Bounds on the lowest ²Σ⁺ and ⁴Σ⁺ levels of LiHeH₂⁴⁺ (line, R = 2.5 bohr)

Three electrons move in the continuum around fixed nuclei: Li, H(1), H(2) and He lie on a line in that order, with spacing R, where R = 2.5. In atomic units Ĥ = h₁ + h₂ + h₃ + 1/r₁₂ + 1/r₁₃ + 1/r₂₃, with h = −∇²/2 − 3/r_Li − 1/r_H(1) − 1/r_H(2) − 2/r_He. Energies omit the nuclear repulsion, 1/2.5 + 2/2.5 + 3/2.5 + 2/5 + 3/5 + 6/7.5 = 4.2. The point group is C∞v, of whose rotations about the z axis only multiples of 45° are used to sort the states. In each of the sectors ²Σ⁺ (totally symmetric) and ⁴Σ⁺, the levels are E₀ ≤ E₁ ≤ …, with each multiplet counted once. Enclose E₀.

Bounds are rounded outwards (lower ones and ρ down, upper ones up). Percentage gaps come from the printed numbers.

The simplest bound unites the centres. With the hydrogen-like g_A = −∇²/2 − 7/r_A, h = (3/7)g_Li + (1/7)g_H(1) + (1/7)g_H(2) + (2/7)g_He, so dropping the repulsion and filling each g's shells gives at least −55.125 for doublets (1s² 2s) and −36.75 for quartets (1s 2s 2p). The states of h below −0.97 are counted by the eigenvalues above 1 of its Birman–Schwinger kernel. Expanding that in 2024 Sturmians, with a bound on the rest, shows that eigenvalue number 29 is at most 0.985, so there are only 28: 12×σ + 6×π + 2×δ. Gaussian orbitals |i⟩ approximate those, and 5×σ + π more allow for correlation. Bounds on their residuals prove h ≥ Σ eᵢ|i⟩⟨i| − 0.97(1 − P), where P projects on all 35. These are the main ones used below, with their radius about the centre of charge, their mean inverse distance from each kind of centre (which shows where they sit) and their e:

orbital | √⟨r²⟩ | ⟨1/r_Li⟩ | ⟨1/r_H(1)⟩ | ⟨1/r_H(2)⟩ | ⟨1/r_He⟩ | e
1σ | 3.25 | 3.01 | 0.40 | 0.20 | 0.13 | −5.384
2σ | 4.28 | 0.14 | 0.20 | 0.42 | 1.97 | −3.016
3σ | 1.82 | 0.50 | 1.04 | 0.41 | 0.20 | −2.519
4σ | 2.38 | 0.30 | 0.44 | 1.03 | 0.41 | −2.200
1π | 3.3 | 0.74 | 0.41 | 0.21 | 0.14 | −1.980
5σ | 4.3 | 0.78 | 0.31 | 0.18 | 0.12 | −1.820
6σ | 2.7 | 0.58 | 0.70 | 0.44 | 0.27 | −1.783
1δ | 3.7 | 0.34 | 0.34 | 0.24 | 0.16 | −1.274

Without repulsion a configuration has its bare energy, the sum of its e. Bazley's projection restores part of the repulsion: by Cauchy–Schwarz, 1/r₁₂ is at least the operator that is (Q r₁₂ Q)⁻¹ on a set Q of orbital pairs and 0 elsewhere. One use of it is to split Ĥ into pairs, as half the sum of hᵢ + hⱼ + 2/rᵢⱼ. Each term is then above −8.130 (³Σ⁺) as a triplet and −8.130 (¹Σ⁺) as a singlet. That gives (3/4)(−8.130 − 8.130) ≥ −12.195 for doublets, which have on average 3/2 pairs of each kind, and (3/2)(−8.130) ≥ −12.195 for quartets, whose three pairs are all triplets. With the three projected repulsions kept together, a state with an electron outside P is only known to lie above the other two electrons' bound plus that electron's −0.97. That is a ceiling on the bounds, at −9.197 − 0.97 = −10.167 for doublets and −8.265 − 0.97 = −9.235 for quartets. With all pairs in Q, the sectors with the lowest bounds are:

sector | lowest configuration | bare | configurations | E₀ ≥
²Σ⁺ | (1σ)² 2σ | −5.384 − 5.384 − 3.016 = −13.784 | 2631 | −11.943
²Π | (1σ)² 1π | −5.384 − 5.384 − 1.980 = −12.748 | 2898 | −10.426
²Δ | (1σ)² 1δ | −5.384 − 5.384 − 1.274 = −12.042 | 1617 | ceiling
⁴Σ⁺ | 1σ 2σ 3σ | −5.384 − 3.016 − 2.519 = −10.919 | 1096 | −10.159
⁴Π | 1σ 2σ 1π | −5.384 − 3.016 − 1.980 = −10.380 | 1365 | −9.525
⁴Δ | 1σ 2σ 1δ | −5.384 − 3.016 − 1.274 = −9.674 | 729 | ceiling
⁴Σ⁻ | 1σ (1π)² | −5.384 − 1.980 − 1.980 = −9.344 | 569 | ceiling

The next bare energies in ²Σ⁺ are (1σ)² 3σ at −13.287, (1σ)² 4σ at −12.968 and (1σ)² 5σ at −12.588. The next bare energies in ⁴Σ⁺ are 1σ 2σ 4σ at −10.600, 1σ 2σ 5σ at −10.220 and 1σ 2σ 6σ at −10.183. With Q limited to pairs of the lowest orbitals (55 s in all), the ceiling and the first two levels' bounds are:

orbitals | ²Σ⁺ ceiling | E₀ ≥ | E₁ ≥ | ⁴Σ⁺ ceiling | E₀ ≥ | E₁ ≥
2 | −10.365 | −12.143 | −11.915 | −9.236 | −10.786 | −10.467
3 | −10.359 | −12.137 | −11.590 | −9.236 | −10.467 | −10.212
4 | −10.356 | −12.133 | −11.258 | −9.236 | −10.178 | −10.087
7 | −10.328 | −12.105 | −11.231 | −9.236 | −10.177 | −10.050
12 | −10.320 | −12.097 | −11.221 | −9.236 | −10.169 | −9.868
17 | −10.317 | −12.094 | −11.217 | −9.235 | −10.166 | −9.857
28 | −10.306 | −12.083 | −11.205 | −9.235 | −10.164 | −9.853
32 | −10.268 | −12.045 | −11.168 | −9.235 | −10.162 | −9.852
35 | −10.167 | −11.943 | −11.065 | −9.235 | −10.159 | −9.848

For a normalized ψ of K symmetrized correlated Gaussians, λ = ⟨Ĥ⟩ is an upper bound and r = (Ĥ − λ)ψ is the residual. If λ < ρ ≤ E₁, then (Ĥ − E₀)(Ĥ − ρ) ≥ 0, which gives Temple's E₀ ≥ λ − ‖r‖²/(ρ − λ). Even with half its kinetic energy, h is certified to stay above −12.9. So with T the electrons' kinetic energy and any s > 0, Ĥ + c ≥ (T + s)/2 for c = 38.7 + s/2. Dividing the product by Ĥ + c discounts the residual's short wavelengths, and gives the weighted bound E₀ ≥ λ − μ(ρ + c)/(ρ − λ) for a certified μ ≥ 2⟨r|(T + s)⁻¹|r⟩. Both norms are rounded up far enough to cover the rounding of λ.

²Σ⁺ has ρ = −11.065, s = 10 and c = 43.7:

K | λ | ‖r‖² | μ | Temple's bound | weighted bound | seconds
4 | −11.595 | 30.3 | 0.249 | −68.8 | −26.928 | 0.3
8 | −11.709 | 22.9 | 0.0941 | −47.3 | −16.478 | 0.7
16 | −11.747 | 13.6 | 0.0260 | −31.7 | −12.992 | 1.5
32 | −11.758 | 6.65 | 0.00601 | −21.36 | −12.042 | 3.7
64 | −11.7606 | 2.94 | 0.00108 | −15.99 | −11.8113 | 13
128 | −11.76107 | 1.48 | 0.000163 | −13.89 | −11.76872 | 39
256 | −11.76113 | 0.748 | 2.64×10⁻⁵ | −12.84 | −11.76237 | 140

In the last row ρ − λ = 0.69613, so the weighted bound subtracts 2.64×10⁻⁵·32.635/0.69613 ≤ 0.00124.

⁴Σ⁺ has ρ = −9.848, s = 10 and c = 43.7:

K | λ | ‖r‖² | μ | Temple's bound | weighted bound | seconds
4 | −9.915 | 21.6 | 0.207 | −332.4 | −114.503 | 0.2
8 | −10.036 | 15.2 | 0.0814 | −90.9 | −24.694 | 0.4
16 | −10.084 | 11.6 | 0.0474 | −59.3 | −16.884 | 1.0
32 | −10.114 | 8.14 | 0.0207 | −40.8 | −12.749 | 2.7
64 | −10.124 | 4.64 | 0.00591 | −27.0 | −10.849 | 8.2
128 | −10.127 | 2.23 | 0.00128 | −18.12 | −10.283 | 35
256 | −10.1276 | 1.14 | 0.000239 | −14.21 | −10.1566 | 120

In the last row ρ − λ = 0.2796, so the weighted bound subtracts 0.000239·33.852/0.2796 ≤ 0.0290.

Here are the lower bounds together. In brackets is each one's gap to the best upper bound, relative to the ionization energy (the ion's ground energy, from a separate trial function, less this level's upper bound: −9.020 + 11.761 = 2.741 for ²Σ⁺) and the mean electron repulsion (0.741 for ⁴Σ⁺).

method | ²Σ⁺ | ⁴Σ⁺
united centres | −55.125 (1582%) | −36.75 (3593%)
bare | −13.784 (74%) | −10.919 (107%)
pairs | −12.195 (16%) | −12.195 (279%)
Bazley, 35 orbitals | −11.943 (6.6%) | −10.159 (4.2%)
Temple | −12.84 (39%) | −14.21 (551%)
weighted | −11.76237 (0.045%) | −10.1566 (3.9%)
E₀ ∈ | [−11.76237, −11.76113] | [−10.1566, −10.1276]

⁴Σ⁺ − ²Σ⁺ is in [1.60453, 1.63477], and the first row whose bound on ⁴Σ⁺ proves that order is "bare". Adding 4.2 for the centres puts ²Σ⁺ above −7.563, at least 1.659 above separated ground-state Li⁺ + He⁺ + H⁺ + H⁺ (at most −(3 − 5/16)² − 2 ≤ −9.222, by a screened 1s² trial function). Adding 4.2 for the centres puts ⁴Σ⁺ above −5.957, at least 1.043 above separated ground-state Li²⁺ + He⁺ + H + H⁺ (−9/2 − 2 − 1/2 = −7). The lowest doublet is ²Σ⁺, as the same methods give ²Π ≥ −10.426 and at least −10.167 in every other sector. The lowest quartet is ⁴Σ⁺, as the same methods give ⁴Π ≥ −9.525 and at least −9.235 in every other sector. The last trial functions have these means, which are not bounds (Σ runs over the electrons or their pairs, and equivalent centres are averaged):

state | kinetic energy | r₁₂ | Σ1/rᵢⱼ | Σ1/r_Li | Σ1/r_H(1) | Σ1/r_H(2) | Σ1/r_He
²Σ⁺ | 9.229 | 5.26 | 1.834 | 5.501 | 1.012 | 0.819 | 2.244
⁴Σ⁺ | 7.156 | 5.14 | 0.741 | 3.536 | 1.636 | 1.106 | 2.338